The lowest Pᵉ level of four bosons on a centre of charge 18: Temple's bound with correlated Gaussians

Four identical spinless bosons of unit mass and charge −1 move around a fixed charge Z = 18. In the continuum and in atomic units, H = Σᵢ(pᵢ²/2 − 18/rᵢ) + Σᵢ<ⱼ 1/rᵢⱼ. The sector Pᵉ has L = 1 and even parity, with multiplets at E₁ ≤ E₂ ≤ …. Enclose E₁.

Bounds and ranges are rounded outwards (lower ends down, upper ends up), with c and η rounded up, and ρ − U and ρ − E₁ down. The tables' gaps and shares come from the printed numbers.

Without repulsion Pᵉ begins with 1s²2p3p at −382.5; 1s²2p4p at −374.625. With hydrogenic orbitals of charge ζ, the repulsion in 1s²2p3p Pᵉ is, in Slater integrals, F⁰(1s,1s) + 2F⁰(1s,2p) + 2G¹(1s,2p)/3 + 2F⁰(1s,3p) + 2G¹(1s,3p)/3 + F⁰(2p,3p) − F²(2p,3p)/5 − G⁰(2p,3p) + G²(2p,3p)/5 ≈ (5/8 + 118/243 + 224/6561 + 1783/8192 + 297/32768 + 0.09394 − 2022/390625 − 0.009909 + 0.002265)ζ ≤ 1.4526ζ. So E₁ ≤ (85/72)(ζ² − 36ζ) + 1.4526ζ, or −356.800 at ζ = 17.38. Temple's inequality needs a proved ρ ≤ E₂ above the trial energy U, and −374.625 falls 18 short of this one. Bazley's inequality 1/r₁₂ ≥ P(P r₁₂ P)⁻¹P gives solvable Hamiltonians below H, where P projects on pairs from a set of hydrogenic and compact Slater-type orbitals. All omitted orbitals of each l are lowered to the first of them (marked ≥) and feel no repulsion, so the lowest state that uses one is infinitely degenerate, and caps every bound.
orbitals | states | cap (core + omitted orbitals) | E₁ ≥ | E₂ ≥
no repulsion | – | – | −382.5 | −374.625
1s, 2p–4p | 21 | P° + ≥5p at −355.27 | −362.26 | −356.35
1s, 2p–4p + 5 compact | 320 | P° + ≥5p at −352.05 | −358.83 | −353.08
1s, 2p–5p + 9 compact | 2044 | P° + ≥6p at −349.67 | −358.28 | −352.55
1s, 2p–5p + 25 compact | 46891 | P° + ≥6p at −349.36 | −357.84 | −352.14
We take ρ = −352.14.

Let ψ be a normalized sum of Gaussians exp(−Σ aᵢⱼ rᵢ·rⱼ) times one component of u × v, with u and v linear in the rᵢ, projected on Pᵉ. Put U = ⟨H⟩, R = (H − U)ψ and σ = ‖R‖. No spectrum lies between E₁ and ρ, so ⟨(H − E₁)(H − ρ)⟩ ≥ 0, which is Temple's E₁ ≥ U − σ²/(ρ − U). Gaussians lack cusps, so it can pay to discount R at high momenta. Inserting a weight 1/(H + c) > 0 replaces σ² by (ρ + c)⟨R,(H + c)⁻¹R⟩. Split H into kinetic and potential energy, T + V. In this sector H ≥ −357.84, so a dilation gives 0.89T + V ≥ −357.84/0.89. Hence H + c ≥ 0.11(T + 40) for c = 406.5 ≥ 0.11 × 40 + 357.84/0.89. As (ρ + c)/0.11 ≤ 495, the weighted bound is E₁ ≥ U − 495η/(ρ − U), for any η ≥ ⟨R,(T + 40)⁻¹R⟩. In ball arithmetic, with gaps relative to a binding energy of about 12.9:
Gaussians | U | ρ − U | σ² | Temple | η | weighted | its gap | seconds
1 | −326.10 | not positive | 62400 | no bound | 29.6 | no bound | – | 0.1
8 | −356.95 | 4.81 | 18400 | −4183 | 0.460 | −404.3 | 367% | 1.3
30 | −357.499 | 5.35 | 5970 | −1474 | 0.0257 | −359.88 | 18% | 8.7
80 | −357.5316 | 5.39 | 1840 | −699 | 0.00195 | −357.711 | 1.4% | 36
200 | −357.53361 | 5.39 | 607 | −471 | 1.39×10⁻⁴ | −357.5464 | 0.099% | 200
450 | −357.533702 | 5.39 | 173 | −389.7 | 4.52×10⁻⁵ | −357.53786 | 0.032% | 700

To get η, use 1/(T + 40) ≤ 2.61 Σ t·exp(−tT) over t = 0.01, 0.001, …. For three of the bases, here is ⟨R,exp(−tT)R⟩ with its rounded share of the sum. At all smaller t it's replaced by σ².
t | eight Gaussians | 80 Gaussians | 450 Gaussians
0.01 | 2.00 (11%) | 0.00558 (7.5%) | 1.23×10⁻⁴ (7.1%)
0.001 | 48.8 (28%) | 0.190 (25%) | 0.00604 (35%)
10⁻⁴ | 650 (37%) | 2.33 (31%) | 0.0606 (35%)
10⁻⁵ | 3020 (17%) | 15.1 (20%) | 0.264 (15%)
10⁻⁶ | 10100 (5.7%) | 68.6 (9.2%) | 0.838 (4.8%)
10⁻⁷ | – | 266 (3.6%) | 2.26 (1.3%)
10⁻⁸ | – | – | 6.66 (0.39%)
the rest | 18400 (1.2%) | 1840 (2.7%) | 173 (1.1%)

The last bound loses 495 × 4.52×10⁻⁵/5.39 = 0.00415, where Temple's loses 173/5.39 = 32.1. Down the ladder the residual's effective kinetic energy σ²/η runs 2100, 40000, 230000, 940000, 4.4×10⁶, 3.8×10⁶, against ⟨T⟩ ≈ 358. The earlier U lie 1.1, 1.3, 1.4, 1.1 and 0.66 times their η above the last U, whereas the bound has to allow for an error of 91.8η. The weighted bound first beats the comparison's −357.84 at 80 Gaussians. With ρ = −374.625 there would be no bound. Choosing the share of T and c afresh, the last gap would be 0.13% with ρ = −356.35, 0.038% with ρ = −353.08, 0.035% with ρ = −352.55 and 0.031% if ρ reached −351.82, a separate upper bound on E₂.

Thus −357.53786 ≤ E₁ ≤ −357.533702, with the lower bound from the weighted column at 450 Gaussians. A core with L = 0 and even parity can't couple with a free boson to Pᵉ. The Pᵉ continuum starts at the lowest P° level of three bosons, which a separate calculation puts in [−344.6484, −344.6479]. So E₁ is bound by 12.8853 to 12.8900. By Eckart, at most (U − E₁)/(ρ − E₁) ≤ 0.00416/5.39 ≤ 7.8×10⁻⁴ of ψ's weight is in other levels. Uncertified, ψ has ⟨rᵢ⟩ = 0.3246, ⟨rᵢⱼ⟩ = 0.5493, ⟨1/rᵢ⟩ = 10.262 and ⟨1/rᵢⱼ⟩ = 3.966, so ⟨V⟩ = −72 × 10.262 + 6 × 3.966 ≈ −715.1.

The same method at other charges:
Z | ρ without repulsion | ρ with Bazley's | Gaussians | U | η | weighted
4 | −18.5 | −14.2531 | 450 | −14.2259965 | 3.85×10⁻⁶ | no bound
6 | −41.625 | −34.733 | 450 | −34.9473369 | 5.71×10⁻⁶ | −34.94856
10 | −115.625 | −103.53 | 450 | −104.703599 | 1.06×10⁻⁵ | −104.70514